A correlation in the repulsive lattice gas on the Cairo pentagonal lattice

The infinite Cairo pentagonal lattice has sites A to F in each cell (x,y). The bonds are A–B, A–C, A–E(0,−1), B–C(1,0), B–D, B–F(0,−1), C–E, D–E, D–F, E–F(−1,0) and their translates, where a bare letter means cell 0. Each site holds n = 0 or 1 particles. The Boltzmann weight has a factor (1/3)^(nᵢnⱼ) for each bond and 4^nᵢ for each site. Bound ⟨nᵢnⱼ⟩ on sites B and C(1,0), averaged over the lattice's symmetries, in any periodic Gibbs state.

Bounds are rounded outwards (lower ones down, upper ones up), and the gaps between them come from the printed numbers.

Averaging over lattice symmetries keeps a state Gibbs. In a Gibbs state any finite set of free sites has Boltzmann probabilities given its boundary (the Dobrushin–Lanford–Ruelle equations), but the boundary's distribution is unknown. So any quantity's average lies between its least and greatest conditional mean, and terms that average to zero by symmetry may be added to it first. The tables give these conditional means, with one boundary state for each distinct row of means, and in each ⟨X⟩ is the wanted average.

Let site 0 = B be free, with the boundary 1 = A, 2 = C(1,0), 3 = D, 4 = F(0,−1). Take X = (n₀n₁ + n₀n₂ + n₀n₃ + n₀n₄)/4.
boundary | odds 0:1 | X
0000 | 1:4 | 0
0001 | 3:4 | 1/7
0011 | 9:4 | 2/13
0111 | 27:4 | 3/31
1111 | 81:4 | 4/85
X is least at 0000, so ⟨X⟩ ≥ 0. X is greatest at 0011, so ⟨X⟩ ≤ 2/13.

Let sites 0 = A and 1 = B be free, with the boundary 2 = C, 3 = E(0,−1), 4 = C(1,0), 5 = D, 6 = F(0,−1). Take X = n₀n₁, Y = (n₀n₃ + n₁n₄ + n₁n₅ + n₁n₆)/4 and V = n₀n₃. By symmetry ⟨X⟩ = ⟨Y⟩ and ⟨X⟩ = ⟨V⟩.
boundary | odds 00:01:10:11 | X | Y | V | X − (7/11)(X − Y) + (1/6)(X − V) | X − (23/22)(X − Y) + (6/23)(X − V)
00000 | 3:12:12:16 | 16/43 | 0 | 0 | 0.197 | 0.080
00001 | 9:12:36:16 | 16/73 | 7/73 | 0 | 0.177 | 0.147
00011 | 27:12:108:16 | 16/163 | 14/163 | 0 | 0.107 | 0.111
00111 | 81:12:324:16 | 16/433 | 21/433 | 0 | 0.050 | 0.059
01000 | 9:36:12:16 | 16/73 | 7/73 | 28/73 | 0.113 | 0.047
01001 | 27:36:36:16 | 16/115 | 26/115 | 52/115 | 0.142 | 0.148
01011 | 81:36:108:16 | 16/241 | 57/241 | 124/241 | 0.100 | 0.127
01111 | 243:36:324:16 | 16/619 | 124/619 | 340/619 | 338/6809 | 0.072
10000 | 9:36:12:16 | 16/73 | 0 | 0 | 0.116 | 0.047
10001 | 27:36:36:16 | 16/115 | 13/115 | 0 | 0.146 | 0.148
10011 | 81:36:108:16 | 16/241 | 26/241 | 0 | 0.104 | 0.127
10111 | 243:36:324:16 | 16/619 | 39/619 | 0 | 0.054 | 0.071
11000 | 27:108:12:16 | 16/163 | 7/163 | 28/163 | 0.051 | 0.021
11001 | 81:108:36:16 | 16/241 | 44/241 | 52/241 | 0.115 | 0.1489
11011 | 243:108:108:16 | 16/475 | 93/475 | 124/475 | 0.099 | 0.144
11111 | 729:108:324:16 | 16/1177 | 0.1512 | 0.2889 | 0.055 | 0.086
X − (7/11)(X − Y) + (1/6)(X − V) is least at 01111, so ⟨X⟩ ≥ 338/6809. X − (23/22)(X − Y) + (6/23)(X − V) is greatest at 11001, so ⟨X⟩ ≤ 0.1489.

Let sites 0 = A, 1 = B and 2 = C(1,0) be free, with the boundary 3 = C, 4 = E(0,−1), 5 = D, 6 = F(0,−1), 7 = A(1,0), 8 = E(1,0). Take X = (n₀n₁ + n₁n₂)/2, Y = (n₁n₅ + n₁n₆)/2, V = n₀n₂ and W = n₅n₆. By symmetry ⟨X⟩ = ⟨Y⟩ and ⟨V⟩ = ⟨W⟩.
boundary | X | Y | V | W | X − (2/15)(X − Y) − (1/17)(V − W) | X − (5/11)(X − Y) − (1/46)(V − W)
000000 | 112/421 | 0 | 208/421 | 0 | 0.201 | 0.134
000001 | 160/679 | 0 | 208/679 | 0 | 0.186 | 0.122
000011 | 0.209 | 0 | 0.143 | 0 | 0.173 | 0.111
000100 | 112/871 | 98/871 | 496/871 | 0 | 0.093 | 0.109
000101 | 0.122 | 26/187 | 0.379 | 0 | 0.102 | 0.122
000111 | 0.116 | 0.165 | 0.189 | 0 | 0.111 | 0.134
001100 | 0.050 | 0.088 | 0.612 | 1 | 0.078 | 0.076
001101 | 0.050 | 52/457 | 0.425 | 1 | 0.092 | 0.091
001111 | 0.0496 | 0.1415 | 0.2218 | 1 | 0.108 | 0.108
010001 | 0.1862 | 0 | 0.1862 | 0 | 0.150 | 0.098
010011 | 32/221 | 0 | 16/187 | 0 | 0.120 | 0.077
010101 | 0.104 | 0.169 | 0.248 | 0 | 0.098 | 0.128
010111 | 0.0865 | 62/313 | 0.1219 | 0 | 0.094 | 0.135
011101 | 0.045 | 0.146 | 272/929 | 1 | 0.100 | 0.106
011111 | 0.039 | 124/691 | 0.151 | 1 | 0.108 | 0.121
110011 | 0.09245 | 0 | 0.03877 | 0 | 0.0778 | 0.050
110111 | 0.059 | 0.229 | 0.059 | 0 | 0.078 | 0.135
111111 | 0.02829 | 0.21924 | 0.07757 | 1 | 0.108 | 0.13514
X − (2/15)(X − Y) − (1/17)(V − W) is least at 110011, so ⟨X⟩ ≥ 0.0778. X − (5/11)(X − Y) − (1/46)(V − W) is greatest at 111111, so ⟨X⟩ ≤ 0.1352.

Using every such identity gives a linear program for the boundary states' probabilities. Each row below adds one set of free sites, which replaces any that it contains. Gaps are relative to |⟨nᵢnⱼ⟩|, which is 0.115 at the last row's midpoint.
region added | unknowns | ⟨nᵢnⱼ⟩ ≥ | ⟨nᵢnⱼ⟩ ≤ | gap | time
each single site | 12 | 0.047 | 0.146 | 86% | 0.03 s
A, C | 13 | 0.083 | 0.140 | 50% | 0.03 s
A, B | 39 | 0.106 | 0.127 | 18% | 0.05 s
A, B, C(1,0) | 43 | 0.108 | 0.124 | 14% | 0.03 s
A, B, D | 107 | 0.1110 | 0.1189 | 6.9% | 0.09 s
F(−1,−1), B(−1,0), A, C | 100 | 0.1121 | 0.1183 | 5.4% | 0.08 s
F(−1,−1), E(0,−1), B(−1,0), A, C | 108 | 0.1127 | 0.1175 | 4.2% | 0.08 s
D(0,−1), F(0,−1), A, B, A(1,0), C(1,0) | 200 | 0.1134 | 0.1160 | 2.3% | 0.3 s
A, C, D, E, F, A(0,1), B(0,1) | 256 | 0.1142 | 0.1155 | 1.1% | 0.7 s
D(0,−1), F(0,−1), C(1,−1), E(1,−1), A, B, A(1,0), C(1,0) | 392 | 0.1143 | 0.1154 | 0.96% | 2 s

In row 8, the range is [0.0336, 0.2689] from one region and its own symmetries alone, [0.1012, 0.1288] with identities between single sites and [0.1134, 0.1162] with those between pairs. With the weight (1/3)^(nᵢnⱼ) changed to w^(nᵢnⱼ), row 8 gives [0.0313, 0.0327] at w = 1/8, [0.0553, 0.0573] at w = 1/5, [0.2190, 0.2206] at w = 1/2 and [0.3552, 0.3557] at w = 2/3.